Hooke's atom, between two solvable couplings

Two electrons in ℝ³ have H = ½(p₁² + p₂² + r₁² + r₂²) + V in oscillator units, with V = 10/r at distance r. In atomic units that is ω = 1/100. E is the lowest level with relative angular momentum 1 (a triplet) and an unexcited centre of mass.

Bounds are rounded outwards (lower ones down, upper ones up), and λ's fraction of the way between the solvable couplings is rounded down. Relative errors come from the printed numbers.

Write the state as f(r) times the free r exp(−r²/4). On f, H = 4 + K + V, and means ⟨…⟩ have the weight r⁴ exp(−r²/2). Here Krᵏ = k rᵏ − k(k + 3) rᵏ⁻². With V = λ/r and ε = E − 4, f = Σcₖrᵏ needs k(k + 3)cₖ = λcₖ₋₁ + (k − 2 − ε)cₖ₋₂, with c₀ = 1.

To end at degree 4 the series needs ε = 4, and then c₁ = (1/4)λ, c₂ = −2/5 + (1/40)λ², c₃ = −(23/360)λ + (1/720)λ³, c₄ = 1/35 − (41/10080)λ² + (1/20160)λ⁴ and c₅ = (233/100800)λ − (11/80640)λ³ + (1/806400)λ⁵. The largest zero of c₅, λ² = 55 + √1161, λ ≈ 9.437873, gives the nodeless ground state f ≈ 1 + 2.359r + 1.827r² + 0.5646r³ + 0.05982r⁴.

To end at degree 5 the series needs ε = 5, and then c₁ = (1/4)λ, c₂ = −1/2 + (1/40)λ², c₃ = −(1/12)λ + (1/720)λ³, c₄ = 3/56 − (19/3360)λ² + (1/20160)λ⁴, c₅ = (37/6720)λ − (17/80640)λ³ + (1/806400)λ⁵ and c₆ = −1/1008 + (5/24192)λ² − (1/207360)λ⁴ + (1/43545600)λ⁶. The largest zero of c₆, λ ≈ 12.37070, gives likewise f ≈ 1 + 3.093r + 3.326r² + 1.598r³ + 0.3499r⁴ + 0.02828r⁵.

ε(λ) is concave, being a minimum of linear functions, and λ = 10 lies at least 0.19166 of the way from 9.437873 to 12.37070, so ε ≥ 4 + 0.19166 ≥ 4.1916. The two exact states, used as trial states, give the tangents 4 + 0.562127 × 0.354006 ≤ 4.1990 and 5 − 2.3707 × 0.329058 ≤ 4.2200, whose slopes are their means of 1/r. The chord can be rescaled. Give the first problem 0.81 of the relative kinetic energy and 0.803 of the trap, and the second the rest. They use 9.437873(0.81³ × 0.803)^¼ + 12.37070(0.19³ × 0.197)^¼ ≈ 9.9999 of λ, so ε ≥ (13/2)√(0.81 × 0.803) + (15/2)√(0.19 × 0.197) − 5/2 ≥ 4.1932.

At λ = 10 itself, take ε = 4.19, the best from a scan, and stop at degree 5, working with exact coefficients and rounding only for display:
f ≈ 1 + 2.5r + 2.081r² + 0.71306r³ + 0.091899r⁴ + 0.0017613r⁵
(K + V − 4.19)f ≈ 0.0001521r⁴ + 0.001427r⁵.
Both are positive, so Barta gives ε ≥ 4.19.
With 4.229 and degree 4:
f ≈ 1 + 2.5r + 2.0771r² + 0.70547r³ + 0.086602r⁴
(K + V − 4.229)f ≈ −0.001002r³ − 0.01983r⁴.
Their signs differ everywhere, so the mean energy is lower and ε ≤ 4.229.

⟨Krᵏ⟩ = 0 and ⟨r⟩ = μ = (8/3)√(2/π) ≈ 2.127692 give ⟨r²⟩ = 5, ⟨r³⟩ = 6μ, ⟨r⁴⟩ = 35, ⟨r⁵⟩ = 48μ, ⟨r⁶⟩ = 315, ⟨r⁷⟩ = 480μ and ⟨r⁸⟩ = 3465, and so on. So Barta's unrounded f has ⟨f²⟩ ≈ 1314.7, mean 4.19 + 0.0074939227 and variance 1.7682×10⁻⁵. The series ends at degree 6 with one change of sign at λ ≈ 9.987, where the second level is therefore at least 6, and it rises with λ, so Temple subtracts 1.7682×10⁻⁵/(6 − 4.1974939227).

Against the estimate ε ≈ 4.197484152 from 14 powers:
method | ε | relative error
chord | ≥ 4.1916 | 0.14%
rescaled chord | ≥ 4.1932 | 0.10%
series of degree 5 | ≥ 4.19 | 0.18%
Temple | ≥ 4.197484113 | 9.3×10⁻⁷%
better tangent | ≤ 4.1990 | 0.036%
series of degree 4 | ≤ 4.229 | 0.75%
mean of Barta's f | ≤ 4.1974940 | 0.00023%
Hence 8.197484113 ≤ E ≤ 8.1974940.